Carrying a lower bound's operators from one geometry to the next: one C–S σ and one π bond of CS at 1.34 Å

CS, with its nuclei 1.34 Å apart along z. We keep 4 electrons in 4 localized RHF/cc-pVDZ orbitals, and freeze the other 18. Filled in the mean field: 1 = σ(C–S), 2 = π(C–S). Empty: 3 = π*(C–S), 4 = σ*(C–S).

Let a_p and b_p remove an up and a down electron from orbital p, and E_pq = a_p†a_q + b_p†b_q. Then H = Σ h_pq E_pq + ½ Σ (pq|rs) (E_pq E_rs − δ_qr E_ps) is defined by these rounded integrals, with h_pq = h_qp and (pq|rs) = (qp|rs) = (rs|pq). Any others are set to zero. That can drop small repulsion integrals, apart from their mean field, which we add to h. With that and the rounding, this H is only a model of the active space. Energies are in millihartree.
h11 = −2873, h22 = −1909, h33 = −1538, h44 = −1232, h14 = −78, h23 = −81
(11|11) = 771, (11|22) = 511, (11|33) = 502, (11|44) = 598, (22|22) = 455, (22|33) = 426, (22|44) = 449, (33|33) = 497, (33|44) = 462, (44|44) = 529
(12|12) = 73, (13|13) = 28, (14|14) = 105, (23|23) = 103, (24|24) = 29, (34|34) = 35
(11|14) = 65, (11|23) = 55, (22|23) = −7, (33|14) = 66, (33|23) = 74, (44|14) = 47, (44|23) = 30
(12|13) = 21, (12|24) = −13, (12|34) = 43, (13|24) = 20, (13|34) = 20, (14|23) = 78

E₀ is the lowest energy of this finite-basis H for 4 electrons with total spin 0. ⟨H⟩ is linear in the moments γ_pq = ⟨E_pq⟩ and Γ(pq|rs) = ⟨E_pq E_rs⟩ − δ_qr γ_ps, the spin-free one- and two-electron reduced density matrices (RDMs). As H is real, we can take the state to be real, with γ_pq = γ_qp and Γ(pq|rs) = Γ(rs|pq) = Γ(qp|sr). Minimizing ⟨H⟩ over all values of the moments that meet a chosen set of necessary conditions is a semidefinite program, and gives a lower bound (the variational 2-RDM method, or bootstrap).

Our operators are the excitations E_pq, the triplet excitations M_pq = √6 b_p†a_q, the singlet pairs S_pq = b_q a_p + b_p a_q, the triplet pairs T_pq = √6 a_q a_p, the hole pairs S† and T†, and c_p = √2 a_p and c†. The square roots only clear fractions. Averaging a state over all directions of its spin leaves γ and Γ unchanged, so we always do so, for trial states too. Then γ and Γ determine the averages of our operators' products.

The N-representability conditions that we impose are:
- Sum rules, two for the number of electrons and one for the total spin: Σ γ_pp = 4, Σ_r Γ(pq|rr) = 3γ_pq and Σ_r Γ(pr|rq) = 0.
- Box bounds: 0 ≤ γ_pp ≤ 2, 0 ≤ Γ(pp|qq) ≤ 4, and any other γ is within ±1 and Γ within ±2.
- ⟨A†A⟩ ≥ 0 for each single operator A above.
- The square O†O has ⟨O†O⟩ ≥ 0 for every real combination O of the operators in a chosen basis, so that their moment matrix ⟨A†B⟩ is positive semidefinite. It has a block for each type of operator, and the constant 1 counts as type E. Complete blocks give the P (S, T), Q (S†, T†) and G (E, M) conditions.

This H is small enough to diagonalize, so we do that first. To make a trial state, we take the main kets of the exact lowest state, and optimize and round their amplitudes. This trial state, which we don't normalize, gives an upper bound. In its kets, pq creates the singlet pair a_p†b_q† + a_q†b_p†, and pp creates a_p†b_p†.
ψ = 200|11 22⟩ − 23|11 33⟩ − 7|22 44⟩ + 5|11 23⟩ − 5|14 23⟩ − 3|11 44⟩ + 3|12 34⟩ − 2|22 33⟩
Its energy is U ≈ −6465.502, and its correlation energy, counted from its first ket, is 26. The orbitals hold 1.99, 1.97, 0.03 and 0.01 electrons. By the gap we mean U minus the lower bound, and by a gain or loss a rise or fall of the lower bound. We also solve with complete blocks beforehand, and use that bound and E₀ to judge our progress and decide when to stop.

We start with these operators in the basis:
Complete blocks: M, S
The bound is then −6504.9.

At each step we look for single operators or small groups that would rule out the current minimizer, and shortlist them, mainly by cheap estimates that use ψ. We try each candidate by solving again, and keep the one that raises the bound most per operator. Those that we show or work through are picked afterwards: the winner, and a sample that favours large gains and violations. Choices are made before rounding, and ties or very near ties are broken arbitrarily. Gains, losses and computed bounds follow from the rounded gaps, so a very small gain or loss shows as zero. Moments, matrix entries, weights and other diagnostics are each rounded from unrounded values, so they can disagree in the last digits, or show as zero when small. Numbers are computed in floating point unless they are called proved. Proved bounds are rounded outwards, and the windows between them come from the printed numbers, as do percentages. By the minimizer we mean the optimal moments, taken near their analytic centre if they aren't unique.

In tables, O combines the new operators, and perhaps some already in the basis, so that its square has a negative average at the minimizer.

Steps 1 to 5, showing only what we keep:
step | gap | add | O | ⟨O†O⟩ | in ψ | gain
1 | 39.4 | E14, E32 | E14 + 0.3 E32 | −0.12 | 0.11 | 23.8
2 | 15.58 | E23, E41 | E14 + E23 + 0.2 E32 + 0.2 E41 | −0.18 | 0.026 | 10.36
3 | 5.22 | E12, E21, E34 | E34 + 0.7 E12 + 0.6 E21 | −0.025 | 0.0046 | 1.49
4 | 3.73 | E33 | E14 + 0.2 E33 + 0.06 E32 + 0.05 E41 | −0.0022 | 0.0026 | 0.57
5 | 3.16 | E11 | E23 + 0.13 E32 + 0.07 E41 − 0.04 E11 | −0.0053 | 0.0022 | 0.47

With 9 operators added, the gap is 2.687. We stop here, and accept this gap against the 0.702 that complete blocks would leave. We try removing each operator in turn, and drop M11, M44, S12 and S13, which add little. The gap is then 2.737.

The dual solution is a certificate: it writes ⟨H⟩ as the bound plus nonnegative terms, such as weighted squares. A term's slack is its value in ψ, so the slacks add up to the gap and show where the bound, or ψ, falls short. In a tight certificate, an operator's square can therefore have a large weight only if the operator nearly annihilates ψ. A certificate's split into squares isn't unique, so squares that we quote in different places can come from different splits.

The sum-of-squares certificate for the conditions that we chose, rounded to rational numbers and verified in exact arithmetic, proves E₀ ≥ −6468.239. These are some of its main squares:
weight | operator | slack
454 | E14 + 0.3 E23 + 0.1 E32 + 0.08 E33 + … | 0.48
136 | E23 + 0.12 E32 + 0.08 E33 + 0.06 E41 + … | 0.12
83 | M14 + 0.45 M23 + 0.4 M22 + 0.23 M33 + … | 0.18
53 | S33 + 0.29 S23 + 0.11 S22 + 0.03 S11 + … | 0.11
To see why E14 and E32 go together, note that E14|14 23⟩ = 2 E32|11 22⟩ and E14|12 34⟩ = −E32|11 22⟩. In ψ, |14 23⟩, |12 34⟩ and |11 22⟩ have amplitudes −5, 3 and 200, so they cancel in E14 + 0.065 E32. Its square averages to 0.0025 in ψ, against 0.011 for E14 alone.
Note that E23|11 33⟩ = E32|11 22⟩. These kets have amplitudes −23 and 200 in ψ, so they cancel in E23 + 0.12 E32. Its square averages to 0.011 in ψ, against 0.037 for E23 alone.
The sum M22 + M33 is √6 times the spin-lowering operator of π(C–S) and π*(C–S) together, whose spins largely cancel: its square averages to 0.0053 in ψ, against 0.018 for M22 alone.

With the trial state, we have proved −6468.239 ≤ E₀ ≤ −6465.501, a window of 2.738, or 11% of ψ's correlation energy. Our earlier diagonalization gave E₀ ≈ −6465.865, so the lower bound is off by 2.374 and the upper by 0.364.

The next geometry: one C–S σ and one π bond of CS at 2.00 Å. We number each geometry's orbitals to match the last as well as we can, by their names, integrals and mean-field density, and carry each operator over by those numbers. H now has these integrals:
h11 = −1958, h22 = −1526, h33 = −1390, h44 = −1390, h14 = 27, h23 = −8
(11|11) = 567, (11|22) = 380, (11|33) = 432, (11|44) = 490, (22|22) = 404, (22|33) = 323, (22|44) = 372, (33|33) = 514, (33|44) = 412, (44|44) = 468
(12|12) = 28, (13|13) = 20, (14|14) = 135, (23|23) = 82, (24|24) = 19, (34|34) = 23
(11|14) = 50, (11|23) = 34, (22|14) = −44, (22|23) = −50, (33|14) = 105, (33|23) = 93, (44|14) = 32, (44|23) = 16
(12|13) = 10, (12|24) = −11, (12|34) = 19, (13|24) = 11, (13|34) = 17, (14|23) = 82

As before, we first diagonalize H, solve with complete blocks, and make a trial state:
ψ = 100|11 22⟩ − 20|11 33⟩ + 19|11 23⟩ − 10|22 44⟩ − 8|14 23⟩ − 5|14 22⟩ + 4|12 34⟩ + 4|14 33⟩ − 3|11 44⟩ + 3|33 44⟩
Its energy is U ≈ −4594.512, and its correlation energy, counted from its first ket, is 62. The orbitals hold 1.94, 1.82, 0.17 and 0.07 electrons.

With the same 31 operators, the bound is −4611.84 and the gap is 17.33. This is what removing some of them would lose, for the last H and for this one:
operator | loss before | loss now
E34 | 4.06 | 2.73
M14 | 2.89 | 11.57
M34 | 0.229 | 0.77
S22 | 0.82 | 2.08
S23 | 0.081 | 1.84
S33 | 0.243 | 3.42

If a square averages to −v at the minimizer, forcing it up to zero should raise the bound by about kv²/2, where k is its stiffness. A new operator often gains more than that, since it allows other squares too. One extra solve gives the stiffness of every square: 1/k = gᵀ(∇²Φ)⁻¹g, where g is the gradient of that average with respect to the independent moments, and Φ = −μ Σ log det is the interior-point solver's barrier, summed over the blocks and scalar inequalities, at the central path's point with μ = gap/200.

Step 1. The gap is 17.33. We try 22 candidates, and show 7.
Slack in each block or other part of the certificate, leaving out any that rounds to zero: single operators 0.7, E 4.8, M 6.7, S 5.1.
The off-diagonal moments that lower the minimizer's energy most, relative to ψ, are Γ(14|14) = −0.28 (−0.18 in ψ; coefficient 135 in ⟨H⟩, counting every term with this moment), Γ(22|23) = 0.45 (0.34 in ψ; coefficient −100 in ⟨H⟩) and Γ(14|23) = −0.38 (−0.32 in ψ; coefficient 164 in ⟨H⟩).
add | lowest eigenvector of the enlarged matrix | eigenvalue −v | eigenvector's square in ψ | k | kv²/2 | gain
E22 | 0.6 E14 − 0.5 E22 + 0.4 E23 + 0.4 E11 + … | −0.074 | 0.025 | 570 | 1.6 | 4.41
E31 | 0.8 E34 + 0.6 E21 + 0.2 E31 + 0.2 E12 | −0.065 | 0.0084 | 1000 | 2.1 | 2.23
E42, E43 | 0.7 E12 + 0.6 E43 + 0.3 E34 + 0.2 E21 + … | −0.066 | 0.015 | 820 | 1.8 | 1.98
M11 | 0.6 M11 + 0.5 M23 + 0.4 M22 − 0.3 M14 + … | −0.13 | 0.062 | 88 | 0.74 | 0.90
S13 | 0.6 S24 + 0.6 S34 + 0.6 S13 | −0.068 | 0.037 | 520 | 1.2 | 1.04
S22†, S23† | 0.8 S22† − 0.6 S23† | −0.033 | 0.015 | 2000 | 1.1 | 1.26
T14, T23 | 0.7 T14 + 0.7 T23 | −0.049 | 0.0043 | 280 | 0.34 | 0.36
We keep E22, which counts the electrons in π(C–S). The new certificate has E22 in the square of E14 + 0.22 E11 + 0.22 E23 − 0.21 E22 + 0.18 E32 + …, with weight 216, and its cross terms with E22 supply −36 of the coefficient −100 of Γ(22|23) in ⟨H⟩.

Step 2. The gap is 12.92. We try 22 candidates.
Slack by part: single operators 1.2, E 4.8, M 4.5, S 2.4.
Off the diagonal, the energy is lowered most by Γ(14|14) = −0.25 (−0.18 in ψ; coefficient 135 in ⟨H⟩), Γ(22|23) = 0.42 (0.34 in ψ; coefficient −100 in ⟨H⟩) and Γ(23|33) = −0.105 (−0.078 in ψ; coefficient 186 in ⟨H⟩).
As a check, we then solve for each operator not yet in block E, with these gains: the constant → 1.25; E13 → 0.30; E24 → 0.96; E31 → 5.31; E42 → 0.15; E43 → 0.56; E44 → 1.25.
And for each not yet in block M: M11 → 1.66; M44 → 1.66.
And for each not yet in block S: S12 → 0.38; S13 → 0.97.
The best of these is also the best of our candidates. We keep E31, which moves an electron from σ(C–S) to π*(C–S).

With 2 operators added, the gap is 7.61. We stop here, and accept this gap against the 3.31 that complete blocks would leave. We try removing each operator in turn, and drop S23, S24 and S34, which add little. The gap is then 7.72.

The sum-of-squares certificate for the conditions that we chose, rounded to rational numbers and verified in exact arithmetic, proves E₀ ≥ −4602.23. These are some of its main squares:
weight | operator | slack
224 | E14 + 0.43 E23 + 0.25 E33 + 0.21 E32 + … | 2.2
73 | E34 + 0.62 E21 + 0.22 E12 + 0.17 E31 | 0.4
39 | M23 − 0.32 M33 + 0.26 M22 + 0.21 M14 + … | 0.6
29 | E23 + 0.59 E33 − 0.35 E11 + 0.21 E32 + … | 0.4
Note that E14|14 23⟩ = 2 E32|11 22⟩ and E14|12 34⟩ = −E32|11 22⟩. In ψ, |14 23⟩, |12 34⟩ and |11 22⟩ have amplitudes −8, 4 and 100, so they cancel in E14 + 0.2 E32. Its square averages to 0.047 in ψ, against 0.10 for E14 alone.

With the trial state, we have proved −4602.23 ≤ E₀ ≤ −4594.51, a window of 7.72, or 12% of ψ's correlation energy. Our earlier diagonalization gave E₀ ≈ −4594.85, so the lower bound is off by 7.38 and the upper by 0.34.

The next geometry: 4 electrons in 4 orbitals of CS at 2.35 Å. The orbitals are now 1 = σ(C–S), 2 = p(S), 3 = p(C), 4 = σ*(C–S). H now has these integrals:
h11 = −1662, h22 = −1391, h33 = −1346, h44 = −1360, h14 = 33, h23 = −18
(11|11) = 529, (11|22) = 305, (11|33) = 458, (11|44) = 405, (22|22) = 432, (22|33) = 248, (22|44) = 374, (33|33) = 568, (33|44) = 334, (44|44) = 429
(12|12) = 13, (13|13) = 28, (14|14) = 117, (23|23) = 38, (24|24) = 20, (34|34) = 14
(11|14) = 91, (11|23) = 42, (22|14) = −68, (22|23) = −56, (33|14) = 129, (33|23) = 80, (44|14) = −21, (44|23) = −16
(12|13) = 10, (12|24) = −11, (12|34) = 9, (13|24) = 4, (13|34) = 17, (14|23) = 53, (24|34) = −3

As before, we first diagonalize H, solve with complete blocks, and make a trial state:
ψ = 50|11 22⟩ + 30|11 23⟩ − 18|14 23⟩ − 12|11 33⟩ − 10|14 22⟩ − 7|22 44⟩ − 6|13 24⟩ + 4|14 33⟩ − 3|23 44⟩ + 3|33 44⟩
Its energy is U ≈ −4039.750, and its correlation energy, counted from its first ket, is 89. The orbitals hold 1.76, 1.45, 0.55 and 0.24 electrons.

With the same 30 operators, the bound is −4070.4 and the gap is 30.6. This is what removing some of them would lose, for the last H and for this one:
operator | loss before | loss now
E21 | 7.74 | 13.8
E22 | 11.67 | 191.4
M22 | 0.98 | 1.2
M33 | 1.09 | 9.4
M34 | 1.45 | 5.8
S11 | 3.54 | 4.0

Step 1. The gap is 30.6. We try 22 candidates, and show 7.
Slack by part: single operators 2.3, E 9.7, M 15.7, S 2.9.
Terms with most slack, taking at most one from each block: the square of E14 − 0.53 E22 + 0.51 E11 + 0.45 E33 + … with weight 131 has 9; the square of M13 − 0.89 M43 − 0.44 M34 − 0.15 M12 + … with weight 16 has 6.
add | eigenvector | −v | in ψ | k | kv²/2 | gain
1 | 0.5 E33 + 0.4 E11 + 0.3 E23 − 0.6 + … | −0.10 | 0.020 | 1300 | 6.5 | 14.3
E44 | 0.6 E44 − 0.5 E33 − 0.4 E23 − 0.4 E14 + … | −0.37 | 0.071 | 97 | 6.6 | 14.3
M11 | 0.8 M11 + 0.5 M23 − 0.3 M41 − 0.3 M33 + … | −0.71 | 0.15 | 10 | 2.5 | 2.9
M44 | 0.6 M44 − 0.5 M23 + 0.4 M33 − 0.3 M32 + … | −0.46 | 0.068 | 13 | 1.4 | 2.9
S14†, S22†, S44† | 0.9 S14† − 0.4 S44† − 0.3 S22† | −0.24 | 0.091 | 350 | 10 | 5.2
T12†, T13† | 0.8 T13† + 0.6 T12† | −0.14 | 0.32 | 18 | 0.2 | 0.2
T12†, T13†, T24† | 0.8 T13† + 0.6 T12† + 0.2 T24† | −0.20 | 0.27 | 19 | 0.4 | 0.4
We keep the constant.

With 1 operator added, the gap is 16.28. We stop here, and accept this gap against the 7.83 that complete blocks would leave. We try removing each operator in turn, and drop M32, which adds little. The gap is then 16.59.

The sum-of-squares certificate for the conditions that we chose, rounded to rational numbers and verified in exact arithmetic, proves E₀ ≥ −4056.35. These are some of its main squares:
weight | operator | slack
144 | E14 + 0.74 E33 + 0.67 E11 − 0.9 + … | 4.8
44 | E33 + 0.46 E23 + 0.33 E22 − 0.97 + … | 0.9
35 | E34 + 0.58 E31 + 0.57 E21 + 0.23 E12 | 1.5
13 | S44 + 0.74 S14 + 0.5 S11 + 0.48 S33 + … | 1.3

With the trial state, we have proved −4056.35 ≤ E₀ ≤ −4039.75, a window of 16.60, or 19% of ψ's correlation energy. Our earlier diagonalization gave E₀ ≈ −4040.30, so the lower bound is off by 16.05 and the upper by 0.55.

The next geometry: two empty orbitals and two lone pairs of CS at 2.75 Å. The orbitals are now 1 = pz(C), 2 = px(S), 3 = px(C), 4 = pz(S). H now has these integrals:
h11 = −1358, h22 = −1248, h33 = −1314, h44 = −1260, h14 = 28, h23 = −17
(11|11) = 511, (11|22) = 214, (11|33) = 497, (11|44) = 278, (22|22) = 462, (22|33) = 189, (22|44) = 399, (33|33) = 604, (33|44) = 247, (44|44) = 440
(12|12) = 3, (13|13) = 27, (14|14) = 61, (23|23) = 6, (24|24) = 24, (34|34) = 6
(11|14) = 94, (11|23) = 25, (22|14) = −65, (22|23) = −29, (33|14) = 105, (33|23) = 35, (44|14) = −53, (44|23) = −17
(12|13) = 3, (12|24) = −8, (12|34) = 2, (13|34) = 9, (14|23) = 15, (24|34) = −2

As before, we first diagonalize H, solve with complete blocks, and make a trial state:
ψ = 20|14 23⟩ − 17|11 23⟩ − 8|11 22⟩ + 8|13 24⟩ + 5|14 22⟩ + 2|11 33⟩ − 2|14 33⟩ + 2|23 44⟩ + |22 44⟩
Its energy is U ≈ −3520.358. The orbitals hold 1.33, 1.05, 0.95 and 0.67 electrons.

With the same 30 operators, the bound is −3539.39 and the gap is 19.03. This is what removing some of them would lose, for the last H and for this one:
operator | loss before | loss now
E22 | 8.50 | 8.00
E33 | 129.3 | 416
M14 | 2.10 | 0.02
M21 | 1.04 | 0.25
M22 | 1.02 | 0.15
S14 | 2.45 | 7.56
S33 | 12.58 | 13.4

We add nothing here, and accept this gap against the 6.86 that complete blocks would leave. We try removing each operator in turn, and drop M14, M21, M22, M23, M33, M34 and M41, which add little. The gap is then 19.56.

The sum-of-squares certificate for the conditions that we chose, rounded to rational numbers and verified in exact arithmetic, proves E₀ ≥ −3539.92. These are some of its main squares:
weight | operator | slack
236 | E33 + 0.81 E11 + 0.48 E14 − 1.49 + … | 6.5
22 | E31 + 0.8 E34 + 0.22 E21 + 0.12 E12 | 1.6
21 | E11 + 0.56 E14 − 0.22 E23 − 1.04 + … | 1.3
5.2 | S14 + 0.88 S11 − 0.42 S22 | 0.3
Note that E33|14 23⟩ = |14 23⟩. So this ket of ψ is annihilated by E33 − 1. Its square averages to 0.066 in ψ, against 1.0 for E33 alone.

With the trial state, we have proved −3539.92 ≤ E₀ ≤ −3520.35, a window of 19.57. Our earlier diagonalization gave E₀ ≈ −3521.13, so the lower bound is off by 18.79 and the upper by 0.78.

Here is a summary, with the gap that each H has if we give it the final basis, or complete blocks:
distance in Å | gap at first | added | dropped | kept | gap then | with the final basis | with complete blocks
1.34 | 39.4 | 9 | 4 | 31 | 2.737 | 16.27 | 0.702
2 | 17.33 | 2 | 3 | 30 | 7.72 | 33.3 | 3.31
2.35 | 30.6 | 1 | 1 | 30 | 16.59 | 40.0 | 7.83
2.75 | 19.03 | 0 | 7 | 23 | 19.56 | 19.56 | 6.86